The best order of 7 unequal ions in a linear harmonic trap

7 classical particles move on the x axis: 1 of kind A (charge q = 1, trap energy 0.5x²) and 6 of kind B (charge q = 1, trap energy 2x²). A pair at distance r adds qq′/r. Find the order in the ground state, and enclose its energy E₀.

Bounds, including the cost of other orders, are rounded outwards (lower ones down, upper ones up), and the closest rival's energy down and its slack up. Percentages come from the printed bounds.

Clusters first. Write each trap energy as kx²/2. The k total 25, so Lagrange's identity bounds the trap energy below by Σ_pairs kk′r²/50, and each pair can be minimized alone.
pair | number | energy | best r | minimum
AB | 6 | (2/25)r² + 1/r | 1.842 | 0.8143
BB | 15 | (8/25)r² + 1/r | 1.16 | 1.2927
So E₀ ≥ 24.27. The sum of a triple's three such pair energies has the minimum (certified as below) ABB 3.063 (×15), BBB 4.327 (×20). Each pair lies in 5 triples, and dividing the total by 5 gives E₀ ≥ 26.49. The 35 clusters of 4, divided by 10, give 28.18. The 21 clusters of 5, divided by 10, give 29.54.

In a fixed order each pair energy is convex in x′ − x, so it lies above its tangent at trial positions, a constant force qq′/r². The particles then decouple. With G the net force on one from the others, minimizing kx²/2 − Gx gives E ≥ E_trial − Σ (kx − G)²/(2k) for that whole order. Take ABBBBBB at −2.12, −1.14, −0.61, −0.15, 0.31, 0.78, 1.33. For each later particle, a row gives the distance, the pair energy and the force on that particle.
A₁ | 0.98, 1.02, 1.041 | 1.51, 0.662, 0.439 | 1.97, 0.508, 0.258 | 2.43, 0.412, 0.169 | 2.9, 0.345, 0.119 | 3.45, 0.29, 0.084
B₂ | 0.53, 1.887, 3.56 | 0.99, 1.01, 1.02 | 1.45, 0.69, 0.476 | 1.92, 0.521, 0.271 | 2.47, 0.405, 0.164
B₃ | 0.46, 2.174, 4.726 | 0.92, 1.087, 1.181 | 1.39, 0.719, 0.518 | 1.94, 0.515, 0.266
B₄ | 0.46, 2.174, 4.726 | 0.93, 1.075, 1.156 | 1.48, 0.676, 0.457
B₅ | 0.47, 2.128, 4.527 | 1.02, 0.98, 0.961
B₆ | 0.55, 1.818, 3.306
particle | G | kx | slack
A₁ | −2.11 | −2.12 | 5.0×10⁻⁵
B₂ | −4.45 | −4.56 | 0.0015
B₃ | −2.692 | −2.44 | 0.0079
B₄ | −0.335 | −0.6 | 0.0088
B₅ | 1.064 | 1.24 | 0.0039
B₆ | 3.285 | 3.12 | 0.0034
B₇ | 5.238 | 5.32 | 0.00084
The rows' pair energies sum to 3.237 + 4.513 + 4.495 + 3.925 + 3.108 + 1.818, and the trap adds 10.582. The minimum for ABBBBBB is therefore in [31.651, 31.678].

trial for ABBBBBB | lower | upper | gap/E₀
equal spacing 0.6 from −2, matched to the equilibrium | 25.9 | 33.4 | 24%
equilibrium rounded to 0.1 | 30.2 | 31.8 | 5.1%
equilibrium rounded to 0.01 | 31.651 | 31.678 | 0.085%
equilibrium rounded to 0.001 | 31.676351 | 31.676401 | 0.00016%
Measured from the final upper bound, the cluster bounds leave 23%, 16%, 11% and 6.7%.

The closest rival, BABBBBB, taken at −1.58, −1.1, −0.56, −0.1, 0.35, 0.82, 1.36, has the unbalanced forces 0.004, 0.099, −0.099, −0.006, −0.017, −0.031, −0.009, so it can't go below its energy less its slack, 34.499 − 0.007 = 34.492. Certifying all 4 orders (up to reflection) at their equilibria, in interval arithmetic, took under 0.01 s.
rank | order | spacings | E, at least
1 | ABBBBBB | 0.98, 0.52, 0.47, 0.46, 0.47, 0.54 | 31.676393
2 | BABBBBB | 0.48, 0.53, 0.46, 0.45, 0.47, 0.54 | 34.49
3 | BBABBBB | 0.52, 0.44, 0.46, 0.44, 0.46, 0.54 | 35.62
4 | BBBABBB | 0.53, 0.46, 0.43, 0.43, 0.46, 0.53 | 35.96
The first equilibrium's energy is at most 31.676394. So 31.676393 ≤ E₀ ≤ 31.676394, and the ground state is ABBBBBB. Any inequivalent order costs at least 2.8 more, about 8.8% of E₀.